Choosing N-representability conditions beyond P, Q and G: 6 electrons in 6 orbitals of thymine with its C1–C2 bond stretched to 2.85 Å

Thymine (C₅H₆N₂O₂, SMILES Cc1c[nH]c(=O)[nH]c1=O, with its heavy atoms numbered from the left), with its C1–C2 bond stretched from 1.49 to 2.85 Å. Bond lengths in Å: C2–C3 1.34; N7–H15 1.01. We keep 6 electrons in 6 localized RHF/6-31G orbitals, and freeze the other 60. Filled in the mean field: 1 = σ(N7–H15), 2 = σ(C1–C2), 3 = π(C2–C3). Empty: 4 = π*(C2–C3), 5 = σ*(C1–C2), 6 = σ*(N7–H15).

H = Σ h_pq E_pq + ½ Σ (pq|rs)(E_pq E_rs − δ_qr E_ps), where E_pq = a_p†a_q + b_p†b_q, and a and b annihilate up and down electrons. Our bounds are for this finite model, defined by these rounded integrals, with h_pq = h_qp, (pq|rs) = (qp|rs) = (rs|pq) and all others zero. All energies are in millihartree.
h11 = −2272, h22 = −1731, h33 = −1842, h44 = −1462, h55 = −1418, h66 = −1236, h12 = −15, h15 = −3, h16 = −131, h25 = 326, h26 = −3, h34 = −175, h56 = −1
(11|11) = 768, (11|22) = 140, (11|33) = 177, (11|44) = 171, (11|55) = 130, (11|66) = 678, (22|22) = 443, (22|33) = 320, (22|44) = 310, (22|55) = 417, (22|66) = 135, (33|33) = 438, (33|44) = 443, (33|55) = 274, (33|66) = 169, (44|44) = 485, (44|55) = 267, (44|66) = 164, (55|55) = 470, (55|66) = 126, (66|66) = 668
(15|15) = 1, (16|16) = 168, (23|23) = 17, (24|24) = 18, (25|25) = 159, (26|26) = 1, (34|34) = 126, (35|35) = 9, (45|45) = 10, (56|56) = 1
(11|12) = −2, (11|15) = 18, (11|16) = 59, (11|25) = −28, (11|26) = 10, (11|34) = 8, (11|56) = 3, (22|12) = 2, (22|15) = −7, (22|16) = 14, (22|25) = −61, (22|26) = −7, (22|34) = 78, (22|56) = 2, (33|12) = 5, (33|15) = −3, (33|16) = 22, (33|25) = −110, (33|26) = −3, (33|34) = 18, (33|56) = 5, (44|12) = 4, (44|15) = −3, (44|16) = 21, (44|25) = −109, (44|26) = −3, (44|34) = −22, (44|56) = 5, (55|15) = −8, (55|16) = 13, (55|25) = 28, (55|26) = −7, (55|34) = 63, (66|12) = −2, (66|15) = 16, (66|25) = −27, (66|26) = 10, (66|34) = 8, (66|56) = 2
(12|16) = 3, (12|25) = −4, (12|34) = 2, (14|23) = 1, (14|24) = 1, (15|16) = 1, (15|25) = −1, (15|34) = −2, (16|25) = −6, (16|26) = −2, (16|34) = 1, (16|56) = 7, (23|24) = 16, (23|35) = −12, (23|45) = −12, (24|35) = −11, (24|45) = −13, (25|34) = −44, (25|56) = −5, (26|34) = −1, (34|56) = 1, (35|45) = 9

How cheaply can we bound the energy E of the lowest singlet to within 0.2? The variational 2-RDM (two-electron reduced density matrix) lower bound, or bootstrap, is a semidefinite program. Its unknowns are the one- and two-body moments (expectation values), and it minimizes ⟨H⟩ under conditions that the true state meets. The moments that it finds, the minimizer, need not be those of any state. They can be taken real, and averaged over spin rotations and the changes of orbitals' signs that leave H unchanged. We start with the sum rules ⟨N⟩ = 6, ⟨E_pq N⟩ = 6⟨E_pq⟩ and ⟨S²⟩ = 0, and with ⟨O†O⟩ ≥ 0 for every O that removes two electrons (the P condition), adds two (Q) or moves one (G). At each step we try further conditions, going on to larger ones, up to a limit, if none gains much. We shortlist them by their results, and from that list keep the cheapest that meets the target, or else the cheapest that gains at least three quarters as much as the best.

For orbital 1, say, α1 = a1†a1, β1 = b1†b1, α1′ = 1 − α1, n1 = E11, m1 = 2 − n1, S1 is its spin, and z1, s1 and d1 project on zero, single and double occupation. A configuration lists the number of electrons in each orbital. The upper bound comes from a trial state, here the lowest singlet eigenvector, at −7621.823. Its main configurations, with their weights rounded down, are 222000 85.0%, 202020 9.8%, 220200 2.2%, 212010 0.96%, 211110 0.78%, 022002 0.64%. Numbers are computed in floating point unless they are called proved. Proved bounds are rounded outwards. Unproved energies and gains can be off by 1 in their last digit, as we round them so that they add up. Working uses the printed numbers, an expectation value given without working uses the unrounded moments, and a 0 may be a small number rounded.

Step 1. P, Q and G give −7624.459, which leaves a gap of 2.636. We show a few of the moments, rounded, in units of 10⁻⁴. We mostly pick ones that differ a lot from the trial state's, or that a test below depends on.
moment | meaning | trial state | minimizer
m2m3 | holes in σ(C1–C2) times holes in π(C2–C3) | 205 | 397
m2n4 | holes in σ(C1–C2) times electrons in π*(C2–C3) | 210 | 410
n4n5 | electrons in π*(C2–C3) times electrons in σ*(C1–C2) | 205 | 403
S2·S3 | spin correlation of σ(C1–C2) and π(C2–C3) | −60 | −10
S4·S5 | spin correlation of π*(C2–C3) and σ*(C1–C2) | −60 | −10
E43² | a pair from π(C2–C3) to π*(C2–C3) | −3152 | −3369
E52E43 | electrons from σ(C1–C2) to σ*(C1–C2) and from π(C2–C3) to π*(C2–C3) | 901 | 1131
Against the trial state, the minimizer changes the terms of H that move no electrons by +3.23. Among the others, it saves most on moving a pair from π(C2–C3) to π*(C2–C3) (−2.74), then two electrons from σ(C1–C2) and π(C2–C3) to π*(C2–C3) and σ*(C1–C2) (−1.93), then a pair from σ(C1–C2) to σ*(C1–C2) (−1.41).
With K = n4 + n5 + n6 electrons excited, ⟨K(K − 1)⟩/⟨K⟩ would be 1 for double excitations alone. It is 1.08 in the trial state and 1.28 in the minimizer, whose excitations come in larger bunches.

To find the numbered tests, we scan thousands of simple inequalities at the minimizer, and pick a few that it breaks, favouring short ones with a large estimated gain.

Erdahl's T1 condition is ⟨O†O + OO†⟩ ≥ 0 for any sum O of products of three annihilators. The three-body terms cancel.
(1) This tests the amplitude for moving two electrons from σ(C1–C2) and π*(C2–C3) to π(C2–C3) and σ*(C1–C2) with the T1 operators u = a2b3a4, v = b2a3a4 and w = a3b3a5, writing (u,v) for ⟨u†v + vu†⟩.
(u,u) = ⟨α2β3α4 + α2′β3′α4′⟩ = ⟨½ n4 + ¼ m2m3 − ¼ m2n4 − ¼ m3n4 − ⅓ S2·S3 + ⅓ S2·S4 − ⅓ S3·S4⟩ = ½(640) + ¼(397) − ¼(410) − ¼(1266) − ⅓(−10) + ⅓(8) − ⅓(−8) ≈ 8.9
(v,v) = ⟨β2α3α4 + β2′α3′α4′⟩ = ⟨½ n4 + ¼ m2m3 − ¼ m2n4 − ¼ m3n4 − ⅓ S2·S3 − ⅓ S2·S4 + ⅓ S3·S4⟩ = ½(640) + ¼(397) − ¼(410) − ¼(1266) − ⅓(−10) − ⅓(8) + ⅓(−8) = −1.75, which is already impossible
(w,w) = ⟨α3β3α5 + α3′β3′α5′⟩ = ⟨½ n5 + z3 − ½ m3n5⟩ = ½(2240) + 313 − ½(392) = 1237
(u,v) = ⟨−a2†b3†b2a3⟩ = ⟨⅔ S2·S3⟩ = ⅔(−10) ≈ −6.7
(u,w) = ⟨a3†a5†a4a2⟩ = ⟨⅙ E32E54 − ⅙ E52E34⟩ = ⅙(945) − ⅙(−561) = 251
(v,w) = ⟨−a5†b3†b2a4⟩ = ⟨−⅓ E32E54 − ⅙ E52E34⟩ = −⅓(945) − ⅙(−561) = −221.5
For O = 3u − 3v − w, (O,O) = 9(8.9) + 9(−1.75) + 1237 − 18(−6.7) − 6(251) + 6(−221.5) ≈ −1413, which is impossible. The trial state gives 213.

T2 is like T1, but for products of a creator followed by two annihilators.
(2) This tests the amplitude for moving two electrons from σ(C1–C2) and π*(C2–C3) to π(C2–C3) and σ*(C1–C2) with the T2 operators u = E32a5, v = E45a2 and w = E45a5.
(u,u) = ⟨m2 − ½ m2m3 − ½ m2n5 + ½ m3n5 − 2 S2·S3⟩ = 2239 − ½(397) − ½(4370) + ½(392) − 2(−10) = 71.5
(v,v) = ⟨n5 + ½ m2n4 − ½ m2n5 − ½ n4n5 − 2 S4·S5⟩ = 2240 + ½(410) − ½(4370) − ½(403) − 2(−10) = 78.5
(w,w) = ⟨½ n4 + d5 − ½ n4n5⟩ = ½(640) + 1065 − ½(403) = 1183.5
(u,v) = ⟨−½ E42E23 − ½ E53E45⟩ = −½(−64) − ½(62) = 1
(u,w) = ⟨½ E32E54⟩ = ½(945) = 472.5
(v,w) = ⟨½ E52n5 − ½ E52n4 − ½ E42E54⟩ = ½(−456) − ½(21) − ½(3) = −240
For O = 2u − v − w, (O,O) = 4(71.5) + 78.5 + 1183.5 − 4(1) − 4(472.5) + 2(−240) = −826, which is impossible. The trial state gives 148.

T2′ extends T2 by letting each of its two squares add its own single annihilators, on any of the same orbitals, to O. Braces limit O to some orbitals. Three sets in braces give the orbitals for each of O's three factors. Doublet or quartet limits O to that spin.
A condition's cost is its number of Lagrange multipliers: one for an equation or inequality, and r(r + 1)/2 for each spin block with r rows, which makes 2034 for P, Q and G. Its least eigenvalue is that of its matrix at the current minimizer, in the moments' units, with a row for each distinct product of operators. Its gain is the rise in the bound when we add it and solve again.
To search for good orbitals for a type of condition, we estimate the gains of many choices, solve with up to three of the most promising, and list the best. Other candidates may just take the orbitals of a numbered test. In all we solve with 15 conditions, and list 7.
condition | cost | least eigenvalue | gain
(1) with any coefficients | 6 | −75 | 0.828
T2 on {3,4}†{5}{2,5} | 24 | −79 | 1.110
T2 on {2,4} | 39 | −3.7 | 0.008
T2 on {2,5}†{3,4}{3,4} | 39 | −86 | 1.640
quartet T2 on {3,4,5} | 45 | −37 | 0.355
T2′ on {2,4} | 81 | −5.2 | 0.011
quartet T2 on {2,3,4,5} | 300 | −84 | 2.177
We keep T2 on {2,5}†{3,4}{3,4}, and the gap falls to 0.996.

Step 2.
moment | meaning | trial state | minimizer
d4 | π*(C2–C3) doubly occupied | 258 | 265
m1n4 | holes in σ(N7–H15) times electrons in π*(C2–C3) | 9 | 84
n4n6 | electrons in π*(C2–C3) times electrons in σ*(N7–H15) | 9 | 78
E23E54 | electrons from π(C2–C3) to σ(C1–C2) and from π*(C2–C3) to σ*(C1–C2) | 29 | 93
E52E43 | electrons from σ(C1–C2) to σ*(C1–C2) and from π(C2–C3) to π*(C2–C3) | 901 | 1266

(3) This tests the amplitude for moving two electrons from π(C2–C3) and π*(C2–C3) to σ(C1–C2) and σ*(C1–C2) with the T1 operators u = a2a5b5, v = a3b4a5 and w = b3a4a5.
(u,u) = ⟨α2α5β5 + α2′α5′β5′⟩ = ⟨½ m2 + d5 − ½ m2n5⟩ = 3
(v,v) = ⟨α3β4α5 + α3′β4′α5′⟩ = ⟨½ m3 − ¼ m3n4 − ¼ m3n5 + ¼ n4n5 − ⅓ S3·S4 + ⅓ S3·S5 − ⅓ S4·S5⟩ = 52
(w,w) = ⟨β3α4α5 + β3′α4′α5′⟩ = ⟨½ m3 − ¼ m3n4 − ¼ m3n5 + ¼ n4n5 − ⅓ S3·S4 − ⅓ S3·S5 + ⅓ S4·S5⟩ = 4
(u,v) = ⟨−a2†b5†b4a3⟩ = ⟨−⅓ E23E54 − ⅙ E53E24⟩ = −29
(u,w) = ⟨a2†b5†b3a4⟩ = ⟨⅙ E23E54 + ⅓ E53E24⟩ = 11
(v,w) = ⟨−a3†b4†b3a4⟩ = ⟨⅔ S3·S4⟩ = −14
For O = 2u + v − w, (O,O) = 4(3) + 52 + 4 + 4(−29) − 4(11) − 2(−14) = −64, which is impossible. The trial state gives 20.6.

(4) W = 2 S4·S5 + S3·S4 vanishes unless π*(C2–C3) has an unpaired electron. If only orbital 5 has one too, W ≥ −3/2, and if only 3 has, W ≥ −¾. If both have, W is ¾ in the quartet and −¾ ± ½√3 in the doublets. So, rounding down, W ≥ −(13/8) s4.
⟨(13/8) s4 + 2 S4·S5 + S3·S4⟩ = (13/8)(75) + 2(−59) + (−20) ≈ −16.1, which is impossible. The trial state gives 8.7. Mixing in 16.1/24.8 ≈ 65% of the trial state would repair it, so alone it can close at most that much of the gap.

We solve with 15 conditions, and list 7.
condition | cost | least eigenvalue | gain
(4) alone | 1 | – | 0.032
T1 on {5}{2,3}{4,5} | 24 | −12 | 0.086
T2 on {4,5} | 39 | −1.7 | 0.004
T2′ on {4,5} | 81 | −1.7 | 0.004
T2 on {2,4,5}†{4}{2,3,5} | 216 | −12 | 0.180
T1 on {2,3,4,5} | 220 | −17 | 0.555
quartet T2 on {2,3,4,5} | 300 | −16 | 0.537
We keep T1 on {2,3,4,5}, and the gap falls to 0.441.

Step 3.
moment | meaning | trial state | minimizer
z1 | σ(N7–H15) empty | 75 | 76
m1m2 | holes in σ(N7–H15) times holes in σ(C1–C2) | 34 | 146
m2n6 | holes in σ(C1–C2) times electrons in σ*(N7–H15) | 35 | 147
S1·S2 | spin correlation of σ(N7–H15) and σ(C1–C2) | 0 | −3
E52E43 | electrons from σ(C1–C2) to σ*(C1–C2) and from π(C2–C3) to π*(C2–C3) | 901 | 1011

(5) An odd number of electrons in σ(C1–C2) leaves a net spin. With Y = m2 − 1 and T = 2 S1 + S2, Y + 2Tz is odd, so its square is at least 1, and averaging over rotations gives 3Y² + 4T² ≥ 3.
⟨Y²⟩ = ⟨1 − m2 + 2 z2⟩ = 10000 − 2231 + 2(1023) = 9815
⟨T²⟩ = ⟨3 s1 + ¾ s2 + 4 S1·S2⟩ = 3(1) + ¾(184) + 4(−3) = 129
⟨3Y² + 4T² − 3⟩ = 3(9815) + 4(129) − 30000 = −39, which is impossible. The trial state gives 8.7. So alone it can close at most 39/47.7 ≈ 82% of the gap.

We can ask that a few orbitals have a positive reduced density matrix, with only the electron numbers and spins that the other orbitals can complete. Its higher moments are new unknowns, shared with any other condition on those orbitals. A density matrix has a row for each allowed state. Higher moments are chosen to make the least eigenvalue as large as possible, even where kept conditions share them.
We solve with 31 conditions, and list 12.
condition | cost | least eigenvalue | gain
(5) alone | 1 | – | 0.002
T2 on {1,2} | 39 | −2.7 | 0.004
T2 on {2,5}†{1}{5,6} | 46 | −9.5 | 0.040
quartet T2 on {2,5}†{1,2,5}{2,5,6} | 78 | −16 | 0.073
T2′ on {1,2} | 81 | −2.7 | 0.004
T1 on {1,2,5,6} | 220 | −30 | 0.086
quartet T2 on {1,2,5,6} | 300 | −20 | 0.084
density matrices of {1,2,5}, {2,4,6} and {2,5,6} | 315 | −2.1 | 0.087
T2 on {2,5,6} | 423 | −18 | 0.037
T2′ on {2,5,6} | 606 | −19 | 0.039
T1 on {1,2,4,5,6} | 875 | −31 | 0.107
quartet T2 on {1,2,3,4,5}†{1,3,5,6}{2,3,5,6} | 1275 | −29 | 0.139
We keep T1 on {1,2,4,5,6}, and the gap falls to 0.334.

Step 4.
moment | meaning | trial state | minimizer
m2m3 | holes in σ(C1–C2) times holes in π(C2–C3) | 205 | 130
n4n5 | electrons in π*(C2–C3) times electrons in σ*(C1–C2) | 205 | 130
n4n6 | electrons in π*(C2–C3) times electrons in σ*(N7–H15) | 9 | 55
E41E23 | electrons from σ(N7–H15) to π*(C2–C3) and from π(C2–C3) to σ(C1–C2) | −2 | −101
E52E43 | electrons from σ(C1–C2) to σ*(C1–C2) and from π(C2–C3) to π*(C2–C3) | 901 | 992
Against the trial state, the minimizer changes the terms of H that move no electrons by +0.52. Among the others, it saves most on moving two electrons from σ(C1–C2) and π(C2–C3) to π*(C2–C3) and σ*(C1–C2) (−0.71), then a pair from π(C2–C3) to π*(C2–C3) (−0.22).

(6) This tests the amplitude for moving two electrons from σ(N7–H15) and π(C2–C3) to σ(C1–C2) and π*(C2–C3) with the T2 operators u = E41a6, v = E23a6, w = E32a6 and x = E45a6.
(u,u) = ⟨n6 + ½ m1n4 − ½ m1n6 − ½ n4n6 − 2 S1·S4⟩ = 1
(v,v) = ⟨m3 − ½ m2m3 + ½ m2n6 − ½ m3n6 − 2 S2·S3⟩ = 685
(w,w) = ⟨m2 − ½ m2m3 − ½ m2n6 + ½ m3n6 − 2 S2·S3⟩ = 2267
(x,x) = ⟨n4 − ½ n4n5 − ½ n4n6 + ½ n5n6 − 2 S4·S5⟩ = 652
(u,v) = ⟨E41E32⟩ = −62
(u,w) = ⟨E41E23⟩ = −101
(u,x) = ⟨½ E51n6 + E41E54⟩ = −2
(v,w) = ⟨E32²⟩ = 82
(v,x) = ⟨E23E54⟩ = 34
(w,x) = ⟨E32E54⟩ = 851
For O = 14u + v + w − x, (O,O) = 196(1) + 685 + 2267 + 652 + 28(−62) + 28(−101) − 28(−2) + 2(82) − 2(34) − 2(851) = −2314, which is impossible. The trial state gives 2160. So alone it can close at most 2314/4474 ≈ 52% of the gap.

We solve with 17 conditions, and list 11.
condition | cost | least eigenvalue | gain
(6) alone | 1 | – | 0.008
quartet T2 on {1,2,3,4} | 300 | −8.2 | 0.014
T2 on {2,3,4}†{6}{1,2,3,5} | 378 | −8.8 | 0.026
T2 on {1,3,4} | 423 | −0.84 | 0.002
quartet T2 on {1,2,3,4,5}†{2,4,5}{3,4,5} | 465 | −11 | 0.036
quartet T2 on {1,2,3,4,5}†{1,3,5,6}{2,3,5,6} | 1275 | −2.6 | 0.050
quartet T2 on {1,2,5,6}†{1,3,4,5,6}{2,3,4,5,6} | 1830 | −7.8 | 0.058
all of T1 | 2695 | −15 | 0.081
quartet T2 | 4095 | −16 | 0.084
T2 on {1,2,3,4,5}†{1,2,6}{1,3,4,5,6} | 10345 | −11 | 0.079
T2′ on {1,2,3,4,5}†{1,2,3,4,6}{1,2,3,4,5,6} | 20428 | −49 | 0.252
We keep T2′ on {1,2,3,4,5}†{1,2,3,4,6}{1,2,3,4,5,6}, and the gap falls to 0.082.

These four additions cost 21562, and meet the target. Leaving out each addition in turn would lose 0.000, 0.000, 0.002 and 0.252. So T1 on {1,2,4,5,6}, the costliest that the target can spare, could now be dropped, which would save 875 and leave a gap of 0.084. For comparison, P, Q and G would leave 0.253 with all of T1 at a cost of 2695, or 0.072 with all of T2′ at a cost of 30201.

For the conditions that we kept, the Lagrange multipliers write H as a constant plus terms with nonnegative expectation values (a sum-of-squares certificate, too long to print). Rounding them and the trial state, checking in exact arithmetic and rounding the result outwards proves −7621.906 ≤ E ≤ −7621.823.
Evaluating the certificate in the trial state shows where the remaining gap is, rounded so as to add up: 0.004 in P, 0.002 in Q, 0.056 in G, 0.001 in T1 on {1,2,4,5,6} and 0.019 in T2′ on {1,2,3,4,5}†{1,2,3,4,6}{1,2,3,4,5,6}. The other conditions have under 0.001 each.